Temple and Schur bounds for Fe₃Cu as an open chain of 4

Sites 1, 2, 3 are Fe³⁺ (s = 5/2); site 4 is Cu²⁺ (s = 1/2). H = Σ J Sᵢ·Sⱼ over 3 bonds (model values, cm⁻¹):
J = 70 on 3–4
J = 22 on 1–2
J = 18 on 2–3
Bound E(S), the lowest energy of total spin S, and find the ground state's spin.

Bounds are rounded outwards (lower ones down, upper ones up), and the squared elements w and the terms of Schur's sum are rounded up. Errors and differences come from the printed numbers.

With S(…) summing spins, H is H₀ = 70 S₃·S₄ + 18 S(1,3,4)·S₂ plus V = 4 S₁·S₂ − 18 S₂·S₄. If S(3,4) and S(1,3,4) have spins a and b, H₀ has Kambe's levels ε = 35 a(a+1) − 9 b(b+1) + 9 S(S+1) − 411.25. Piece by piece,
  4 S₁·S₂ ≥ −4×(5/2)×(5/2 + 1) = −35
  −18 S₂·S₄ ≥ −18×(5/2)×(1/2) = −22.5
So V ≥ −35 − 22.5 = −57.5.

By Weyl, a sector's nth level is at least its nth ε − 57.5; ρ is this bound for n = 2. Its first Kambe state has ⟨H⟩ = η ≥ E, where each bond of V adds J × projection factors × the dot product of the groups it joins. V's squared elements w to other states follow from 6j symbols, and only nonzero ones are listed. Temple gives E ≥ η − Σw/(ρ − η) if η < ρ. The Schur complement gives E ≥ L if L < ρ and Σ w/(ε − 57.5 − L) ≤ η − L.

S = 2, 10 multiplets: (a, b) = (2, 9/2) at ε = −370, (2, 7/2) at −289, (2, 5/2) at −226, (2, 3/2) at −181, …
  η = −370 + 4×(5/9)×(−55/4) − 18×(−2/27)×(−55/4) = −3770/9, between −418.8889 and −418.8888, and ρ = −346.5.
  To (2, 7/2) at −289: w = (6×4 − 18)²×125/2916 < 1.544
  To (3, 9/2) at −160: w = 18²×6875/11664 < 191
  To (3, 7/2) at −79: w = 18²×25/2916 < 2.778
  Temple: E ≥ −418.8889 − 195.322/72.3888 ≥ −421.588.
  Schur: L = −419.864 works, as 1.544/73.364 + 191/202.364 + 2.778/283.364 ≤ 0.0211 + 0.9439 + 0.0099 = 0.9749 ≤ 0.9751.

S = 1, 6 multiplets: (a, b) = (2, 7/2) at ε = −325, (2, 5/2) at −262, (2, 3/2) at −217, (3, 7/2) at −115, …
  η = −325 + 4×(37/63)×(−45/4) − 18×(−13/189)×(−45/4) = −5115/14, between −365.35715 and −365.35714, and ρ = −319.5.
  To (2, 5/2) at −262: w = (6×4 − 18)²×5/98 < 1.8368
  To (3, 7/2) at −115: w = 18²×500/441 < 367.35
  To (3, 5/2) at −52: w = 18²×5/294 < 5.5103
  Temple: E ≥ −365.35715 − 374.6971/45.85714 ≥ −373.529.
  Schur: L = −367.303 works, as 1.8368/47.803 + 367.35/194.803 + 5.5103/257.803 ≤ 0.03843 + 1.88576 + 0.02138 = 1.94557 ≤ 1.94585.

S = 3, 11 multiplets: (a, b) = (2, 9/2) at ε = −316, (2, 7/2) at −235, (3, 11/2) at −205, (2, 5/2) at −172, …
  η = −316 + 4×(5/9)×(−43/4) − 18×(−2/27)×(−43/4) = −3188/9, between −354.22223 and −354.22222, and ρ = −292.5.
  To (2, 7/2) at −235: w = (6×4 − 18)²×275/2916 < 3.3951
  To (3, 11/2) at −205: w = 18²×15/22 < 220.91
  To (3, 9/2) at −106: w = 18²×46225/128304 < 116.73
  To (3, 7/2) at −25: w = 18²×55/2916 < 6.1112
  Temple: E ≥ −354.22223 − 347.1463/61.72222 ≥ −359.847.
  Schur: L = −357.232 works, as 3.3951/64.732 + 220.91/94.732 + 116.73/193.732 + 6.1112/274.732 ≤ 0.05245 + 2.33195 + 0.60254 + 0.02225 = 3.00919 ≤ 3.00977.

Diagonalization certifies −419.66455 ≤ E(2) ≤ −419.66454. Errors from that upper end, relative to η − E ≈ −418.8888 + 419.66454 = 0.77574, with Schur and Ritz keeping the lowest Kambe states exactly:
  Weyl: ≥ −427.5 (1010%)
  Temple: ≥ −421.588 (248%)
  1 state: ≥ −419.864 (26%), ≤ −418.8888 (100%)
  2 states: ≥ −419.884 (28%), ≤ −418.904 (98.0%)
  3 states: ≥ −419.884 (28%), ≤ −418.904 (98.0%)
  5 states: ≥ −419.66480 (0.034%), ≤ −419.6632 (0.17%)
Schur's bound holds at every size, but need not rise with it.
Second-order perturbation theory, −418.8888 − 1.544/81 − 191/210 − 2.778/291 ≈ −419.827, is too low by 21% of η − E.

For other spins Weyl gives E(0) ≥ −337.5 from (2, 5/2), E(4) ≥ −301.5 from (2, 9/2), E(5) ≥ −211.5 from (2, 9/2), and no less for the rest. So S = 2 is lowest, by between −367.303 + 419.66454 = 52.36154 and −365.35714 + 419.66455 = 54.30741 cm⁻¹.